Sharing out the kinetic energy in H₁₀⁹⁺ as a piece of the honeycomb lattice

Nuclei 1–10, each of charge 1, are fixed in the xy plane at (0,3), (2,1), (2,3), (3,0), (3,2), (5,2), (5,4), (6,1), (6,3) and (8,1), with x in units of 0.25 and y in units of 0.25√3. An electron in ℝ³, at distances r₁, …, r₁₀ from them, has H = −½Δ − 1/r₁ − … − 1/r₁₀ in atomic units. How well do fragments of fewer than 10 nuclei bound its ground energy E from below?

Bounds are rounded outwards (lower ones down, upper ones up). Gaps, and the percentages of them closed, come from the printed bounds.

The point group C₂h makes the sites within {1,10}, {2,9}, {3,8}, {4,7} and {5,6} equivalent. The distances are
site | to 1,10 | to 2,9 | to 3,8 | to 4,7 | to 5,6
1 | 2.18 | 1, 1.5 | 0.5, 1.73 | 1.32, 1.5 | 0.866, 1.32
2 | 1, 1.5 | 1.32 | 0.866, 1 | 0.5, 1.5 | 0.5, 0.866
3 | 0.5, 1.73 | 0.866, 1 | 1.32 | 0.866, 1.32 | 0.5, 0.866
4 | 1.32, 1.5 | 0.5, 1.5 | 0.866, 1.32 | 1.80 | 0.866, 1
5 | 0.866, 1.32 | 0.5, 0.866 | 0.5, 0.866 | 0.866, 1 | 0.5

If H is an average of Hamiltonians with charges on fewer sites, E is at least the average of their ground energies, since H's ground state is a trial state for each of these fragments. If each fragment's weight is shared among its images under C₂h, it's enough to match the total charges 2 on {1,10}, 2 on {2,9}, 2 on {3,8}, 2 on {4,7} and 2 on {5,6}. Single atoms do best with charge 10 each and the weights 1/5, 1/5, 1/5, 1/5 and 1/5, which gives E ≥ −50. For more sites, a search with linear programs picks weights, and charges in steps of 0.5. Beyond pairs it skips some sets of sites, favouring the most spread out. Pairs are certified in spheroidal coordinates, larger fragments by Birman–Schwinger.

With nearest-neighbour pairs:
−½Δ − 5/r₁ − 5/r₃ (sites 0.5 apart) ≥ −24.85, weight 2/5
−½Δ − 5/r₂ − 5/r₄ (sites 0.5 apart) ≥ −24.85, weight 2/5
−½Δ − 5/r₅ − 5/r₆ (sites 0.5 apart) ≥ −24.85, weight 1/5
The charges add up: (2/5)(5) = 2 on {1,10}; (2/5)(5) = 2 on {2,9}; (2/5)(5) = 2 on {3,8}; (2/5)(5) = 2 on {4,7}; (1/5)(10) = 2 on {5,6}. So E ≥ −(2/5)(24.85) − (2/5)(24.85) − (1/5)(24.85) ≥ −24.85.

With all pairs:
−½Δ − 5/r₁ − 5/r₆ (sites 1.32 apart) ≥ −16.47, weight 2/5
−½Δ − 5/r₂ − 5/r₉ (sites 1.32 apart) ≥ −16.47, weight 1/5
−½Δ − 5/r₃ − 5/r₈ (sites 1.32 apart) ≥ −16.47, weight 1/5
−½Δ − 5/r₄ − 5/r₇ (sites 1.80 apart) ≥ −15.31, weight 1/5
The charges add up: (2/5)(5) = 2 on {1,10}; (1/5)(10) = 2 on {2,9}; (1/5)(10) = 2 on {3,8}; (1/5)(10) = 2 on {4,7}; (2/5)(5) = 2 on {5,6}. So E ≥ −(2/5)(16.47) − (1/5)(16.47) − (1/5)(16.47) − (1/5)(15.31) ≥ −16.24.

With triples:
−½Δ − 3.5/r₁ − 3/r₄ − 3/r₆ (sites 1.5, 1.32, 1 apart) ≥ −11.10, weight 11/70
−½Δ − 3.5/r₁ − 3/r₄ − 3.5/r₆ ≥ −12.25, weight 3/10
−½Δ − 4/r₁ − 3.5/r₄ − 3.5/r₆ ≥ −13.62, weight 1/10
−½Δ − 3/r₂ − 3.5/r₃ − 3.5/r₈ (sites 0.866, 1, 1.32 apart) ≥ −13.39, weight 1/5
−½Δ − 3.5/r₂ − 3/r₃ − 3.5/r₉ (sites 0.866, 1.32, 1 apart) ≥ −13.39, weight 1/5
−½Δ − 3/r₄ − 3/r₅ − 3.5/r₇ (sites 0.866, 1.80, 1 apart) ≥ −11.97, weight 3/70
The charges add up: (11/70)(3.5) + (3/10)(3.5) + (1/10)(4) = 2 on {1,10}; (1/5)(3) + (1/5)(7) = 2 on {2,9}; (1/5)(7) + (1/5)(3) = 2 on {3,8}; (11/70)(3) + (3/10)(3) + (1/10)(3.5) + (3/70)(6.5) = 2 on {4,7}; (11/70)(3) + (3/10)(3.5) + (1/10)(3.5) + (3/70)(3) = 2 on {5,6}. So E ≥ −(11/70)(11.10) − (3/10)(12.25) − (1/10)(13.62) − (1/5)(13.39) − (1/5)(13.39) − (3/70)(11.97) ≥ −12.66.

With quadruples:
−½Δ − 2.5/r₁ − 2/r₄ − 1.5/r₅ − 2.5/r₆ (sites 1.5, 0.866, 1.32, 0.866, 1, 0.5 apart) ≥ −10.52, weight 1/10
−½Δ − 2.5/r₁ − 2.5/r₄ − 2.5/r₆ − 2/r₇ (sites 1.5, 1.32, 1.32, 1, 1.80, 0.866 apart) ≥ −10.18, weight 2/5
−½Δ − 2.5/r₁ − 2/r₅ − 2/r₆ − 2.5/r₁₀ (sites 0.866, 1.32, 2.18, 0.5, 1.32, 0.866 apart) ≥ −10.60, weight 3/20
−½Δ − 2.5/r₂ − 2.5/r₃ − 2.5/r₈ − 2.5/r₉ (sites 0.866, 1, 1.32, 1.32, 1, 0.866 apart) ≥ −12.01, weight 1/10
−½Δ − 3/r₂ − 3/r₃ − 3/r₈ − 3/r₉ ≥ −15.12, weight 1/4
The charges add up: (1/10)(2.5) + (2/5)(2.5) + (3/20)(5) = 2 on {1,10}; (1/10)(5) + (1/4)(6) = 2 on {2,9}; (1/10)(5) + (1/4)(6) = 2 on {3,8}; (1/10)(2) + (2/5)(4.5) = 2 on {4,7}; (1/10)(4) + (2/5)(2.5) + (3/20)(4) = 2 on {5,6}. So E ≥ −(1/10)(10.52) − (2/5)(10.18) − (3/20)(10.60) − (1/10)(12.01) − (1/4)(15.12) ≥ −11.70.

All 10 nuclei together, with 10 Sturmian shells each, give −11.1787 ≤ E ≤ −11.1705 in 1.3 s. Gaps are measured from −11.1705.
fragments | site sets tried | lower | gap/(−E) | previous gap closed | added time
atoms | 5 | −50 | 348% | – | –
nearest-neighbour pairs | 5 | −24.85 | 122% | 65% | 90 ms
all pairs | 25 | −16.24 | 45% | 63% | 0.6 s
triples | 21 | −12.66 | 13% | 71% | 15 s
quadruples | 17 | −11.70 | 4.7% | 64% | 35 s

By weight, the chosen pairs are 1.42 apart, against 1.06 over all 45 pairs. Searching again without one pair and its equivalents takes −16.24 to −16.72 for {1,6}, −16.47 for {3,8}, −16.26 for {2,9} and −16.26 for {4,7}. The pair bound lets each fragment choose its own state, with these uncertified moments:
state | ⟨−½Δ⟩ | ⟨1/r⟩ at 1,10 | ⟨1/r⟩ at 2,9 | ⟨1/r⟩ at 3,8 | ⟨1/r⟩ at 4,7 | ⟨1/r⟩ at 5,6
{1,6}, charges 5, 5 | 11.7 | 2.82 | – | – | – | 2.82
{2,9}, charges 5, 5 | 11.7 | – | 2.82 | – | – | –
{3,8}, charges 5, 5 | 11.7 | – | – | 2.82 | – | –
{4,7}, charges 5, 5 | 12.3 | – | – | – | 2.76 | –
all 10 | 2.9 | 0.951 | 1.45 | 1.45 | 1.11 | 2.06
On average they pay 11.8 of kinetic energy for 28.0 of attraction, where the real state pays 2.9 for 14.1.